The saturation field of a spin-(½, 3/2) Heisenberg strip with two sites, one hexagon and two heptagons per cell

Each cell n ∈ ℤ has spins aₙ and bₙ of lengths ½ and 3/2 (ħ = 1), and

H = H₀ − h Sᶻ_total, with H₀ = Σₙ [aₙ·bₙ₊₁ + bₙ·aₙ₊₂ + 0.75 aₙ·aₙ₊₂].

Bracket h_sat, the least h at which the polarized state is a ground state.

Upper bounds are rounded up.

The polarized state has ⟨H₀⟩ = 2 × 3/4 + 0.75 × 1/4 = 1.6875 per cell. A magnon (one spin lowered by a step) of momentum k costs an eigenvalue of h + T, where the Hermitian matrix T has

T_aa = −3.75 + 0.75 cos 2k, T_bb = −1, T_ab = 0.5√3 (e^(ik) + e^(−2ik)).

With u = cos k, det(h + T) = h² + 1.5u²h − 5.5h − 6u³ − 1.5u² + 4.5u + 3. This is h(h − 4) at k = 0 and (h − 3)(h − 1) at k = π. Over all k, the largest root in h occurs at k ≈ 0.586π. Below it a magnon lowers the energy, so h_sat ≥ h₁ ≈ 5.0343795.

For each spin let ν = s − Sᶻ and β = S⁺/√(2s). Then, summing the quadratic form over sites, H = const + β†(h + T)β + V, with

V = Σₙ [ν(aₙ)ν(bₙ₊₁) + ν(bₙ)ν(aₙ₊₂) + 0.75 ν(aₙ)ν(aₙ₊₂) + (h − 1) ν(bₙ)(ν(bₙ) − 1)/3].

Every part is nonnegative at h₁, so h_sat = h₁ exactly.

For comparison, H is the sum of the translates of

K = a₁·b₂ + b₁·a₃ + (3/4) a₁·a₃ − h[(1/3) (aᶻ₁ + aᶻ₂ + aᶻ₃) + (1/2) (bᶻ₁ + bᶻ₂)],

whose polarized state lies below all its states with 1, 2, 3 and 4 magnons beyond h ≈ 7.448, 5.647, 3.868 and 2.633 respectively (no larger number needs more than the highest of these), so h_sat ≤ 7.448. Adding to K the best terms that cancel between translates gives 5.03438.

With coupling g on aₙ·aₙ₊₂, the cluster a₁…b₃ confirms each h₁ as h_sat to 0.00001:

g | h₁ | reached at
−0.75 | 4 | k = 0
0.375 | 4.4716 | k ≈ 0.623π
1.125 | 5.6649 | k ≈ 0.559π
1.5 | 6.3375 | k ≈ 0.542π
2.25 | 7.7467 | k ≈ 0.523π
3 | 9.1955 | k ≈ 0.514π